A sum of squares for a Heisenberg magnet on a graph of nine sites and nine bonds

Site i has spin sᵢ and spin vector Sᵢ (ħ = 1). Enclose the lowest eigenvalue E₀ of
  (a) H = 3S₁·S₂ + 2S₂·S₃ + S₂·S₄ + 3S₂·S₅ + S₄·S₅ + 2S₄·S₆ + 2S₄·S₇ + 3S₅·S₈ + 2S₅·S₉, with all spins 1/2
  (b) H = S₁·S₂ + S₂·S₃ + S₂·S₄ + S₂·S₅ + S₄·S₅ + S₄·S₆ + S₄·S₇ + S₅·S₈ + S₅·S₉, with all spins 1/2

Bounds are rounded outwards (lower ones down, upper ones up). Percentages come from the rounded numbers as printed.

(a) The aim is to write the energy as a constant plus squares A†A, whose means cannot be negative. Write [i j] for 4Sᵢ·Sⱼ. For spins ½, [i j]² = 3 − 2[i j] and [i j][j k] + [j k][i j] = 2[i k]. H is unchanged by the site permutations (6 7) and (1 8)(2 5)(3 9). Average the ground state over the group that these generate, and write ≃ between operators that then have equal means. Let K = 4H ≃ 6[1 2] + 4[2 3] + 2[2 4] + 3[2 5] + 4[4 6], and take
  A₁ = 17 + 5[1 2] + 3[2 3] + [2 4] + 2[2 5]
    A₁² = 406 + 120[1 2] + 84[2 3] + 32[2 4] + 60[2 5] + 30[1 3] + 10[1 4] + 20[1 5] + 6[3 4] + 12[3 5] + 4[4 5] ≃ 406 + 120[1 2] + 84[2 3] + 36[2 4] + 60[2 5] + 30[1 3] + 10[1 4] + 20[1 5] + 6[3 4] + 12[2 9]
  A₂ = 1 − [1 3]
    A₂² = 4 − 4[1 3]
  A₃ = 4 + [4 6] + [4 7]
    A₃² = 22 + 6[4 6] + 6[4 7] + 2[6 7] ≃ 22 + 12[4 6] + 2[6 7]
Let W = 6A₁² + 45A₂² + 40A₃², and compare it with the energy term by term:
operator | coefficient in W | in 120K
[1 2] | 6·120 = 720 | 720
[2 3] | 6·84 = 504 | 480
[2 4] | 6·36 = 216 | 240
[2 5] | 6·60 = 360 | 360
[4 6] | 40·12 = 480 | 480
[1 3] | 6·30 + 45·(−4) = 0 | 0
[1 4] | 6·10 = 60 | 0
[1 5] | 6·20 = 120 | 0
[3 4] | 6·6 = 36 | 0
[2 9] | 6·12 = 72 | 0
[6 7] | 40·2 = 80 | 0
1 | 6·406 + 45·4 + 40·22 = 3496 | 0
So 120K ≃ W − 3496 − 24[2 3] + 24[2 4] − 60[1 4] − 120[1 5] − 36[3 4] − 72[2 9] − 80[6 7]. As ⟨W⟩ ≥ 0 and each bracket is −3 or 1, 4E₀ ≥ (−3496 − 24 − 72 − 60 − 120 − 36 − 72 − 80)/120 = −33.

For an upper bound, take 2a − b + 2c − d, where a = (1,2)(3,9)(4,6)(5,8), b = (1,8)(2,3)(4,6)(5,9), c = (1,2)(3,9)(4,7)(5,8), d = (1,8)(2,3)(4,7)(5,9) are products of singlets (↑↓ − ↓↑)/√2, with the free spin up. Between two of them, Sᵢ·Sⱼ is −3/4 or 3/4 times the overlap if their bonds link i to j in an odd or even number of steps, and otherwise 0. So
  ⟨a|H|a⟩ = (3/4)(−3 − 2 − 3) = −6
  ⟨a|b⟩ = −1/4, ⟨a|H|b⟩ = (−3/16)(−3 − 2 − 3 − 2 − 3 − 2) = 45/16
  ⟨a|c⟩ = 1/2, ⟨a|H|c⟩ = (3/8)(−3 − 2 − 2 − 3) = −15/4
  ⟨a|d⟩ = −1/8, ⟨a|H|d⟩ = (−3/32)(−3 − 2 − 3 − 2 − 2 − 3 − 2) = 51/32
  ⟨b|H|b⟩ = (3/4)(−2 − 2 − 2) = −9/2
  ⟨b|c⟩ = −1/8, ⟨b|H|c⟩ = (−3/32)(−3 − 2 − 3 − 2 − 2 − 3 − 2) = 51/32
  ⟨b|d⟩ = 1/2, ⟨b|H|d⟩ = (3/8)(−2 − 2 − 2 − 2) = −3
  ⟨c|H|c⟩ = (3/4)(−3 − 2 − 3) = −6
  ⟨c|d⟩ = −1/4, ⟨c|H|d⟩ = (−3/16)(−3 − 2 − 3 − 2 − 3 − 2) = 45/16
  ⟨d|H|d⟩ = (3/4)(−2 − 2 − 2) = −9/2
and ⟨H⟩ = [4·(−6) − 4·(45/16) + 8·(−15/4) − 4·(51/32) − 9/2 − 4·(51/32) + 2·(−3) + 4·(−6) − 4·(45/16) − 9/2]/[4 − 4·(−1/4) + 8·(1/2) − 4·(−1/8) + 1 − 4·(−1/8) + 2·(1/2) + 4 − 4·(−1/4) + 1] = −57/8 = −7.125.

Hence −8.25 ≤ E₀ ≤ −7.125, a gap of 16% of the trial energy's depth below the spectrum's mean (at 0). Numerically (uncertified) E₀ ≈ −7.6737, so the lower bound has 51% of the slack.

(b) H is unchanged by the site permutations (1 6 8 3 7 9)(2 4 5), (1 3) and (1 6 3 7)(2 4). Average the ground state over the group that these generate, and write ≃ between operators that then have equal means. Let K = 4H ≃ 6[1 2] + 3[2 4], and take
  A₁ = 2[2 4] + [2 6] + 2[2 7] + [2 8] + 2[2 9]
    A₁² = 42 − 8[2 4] + 4[4 6] + 8[4 7] + 4[4 8] + 8[4 9] − 2[2 6] + 4[6 7] + 2[6 8] + 4[6 9] − 8[2 7] + 4[7 8] + 8[7 9] − 2[2 8] + 4[8 9] − 8[2 9] ≃ 42 − 8[2 4] + 12[1 2] − 8[1 4] + 8[1 3] + 18[1 6]
  A₂ = 20 + 4[1 2] + 5[2 3] + 2[2 4] + 2[2 5] − [2 9]
    A₂² = 550 + 128[1 2] + 150[2 3] + 72[2 4] + 72[2 5] − 42[2 9] + 40[1 3] + 16[1 4] + 16[1 5] − 8[1 9] + 20[3 4] + 20[3 5] − 10[3 9] + 8[4 5] − 4[4 9] − 4[5 9] ≃ 550 + 274[1 2] + 152[2 4] + 26[1 4] + 40[1 3] − 18[1 6]
Let W = A₁² + A₂²:
operator | in W | in 48K
[1 2] | 12 + 274 = 286 | 288
[2 4] | −8 + 152 = 144 | 144
[1 4] | −8 + 26 = 18 | 0
[1 3] | 8 + 40 = 48 | 0
[1 6] | 18 − 18 = 0 | 0
1 | 42 + 550 = 592 | 0
So 48K ≃ W − 592 + 2[1 2] − 18[1 4] − 48[1 3]. Thus 4E₀ ≥ (−592 − 6 − 18 − 48)/48 = −83/6 ≥ −13.8334.

For an upper bound, take the state with
  S₁ + S₃ (spin 1) and S₂ coupled to spin 1/2 up, with scalar product −1 and ⟨S₁ᶻ⟩ = ⟨S₃ᶻ⟩ = 1/3, ⟨S₂ᶻ⟩ = −1/6
  S₆ + S₇ (spin 1) and S₄ coupled to spin 1/2 down, with scalar product −1 and ⟨S₄ᶻ⟩ = 1/6, ⟨S₆ᶻ⟩ = ⟨S₇ᶻ⟩ = −1/3
  S₈ + S₉ (spin 1) and S₅ coupled to spin 1/2 up, with scalar product −1 and ⟨S₅ᶻ⟩ = −1/6, ⟨S₈ᶻ⟩ = ⟨S₉ᶻ⟩ = 1/3
In a group of sites at its largest spin p, Sᵢ acts as sᵢ/p times the group's spin, and an inner bond gives sᵢsⱼ. The moments follow from a rule: if spins p and q are coupled to total spin S with Sᶻ = S, the first has the mean z component [S(S+1) + p(p+1) − q(q+1)]/(2S + 2). A bond between separate factors of the state gives ⟨Sᵢᶻ⟩⟨Sⱼᶻ⟩. This gives ⟨H⟩ = −1/2 − 1/2 + (−1/6)·(1/6) + (−1/6)·(−1/6) + (1/6)·(−1/6) − 1/2 − 1/2 − 1/2 − 1/2 = −109/36 ≤ −3.0277.

Hence −3.4584 ≤ E₀ ≤ −3.0277, a gap of 14% of the trial energy's depth below the spectrum's mean (at 0). Numerically E₀ ≈ −3.2582, so the upper bound has 54% of the slack.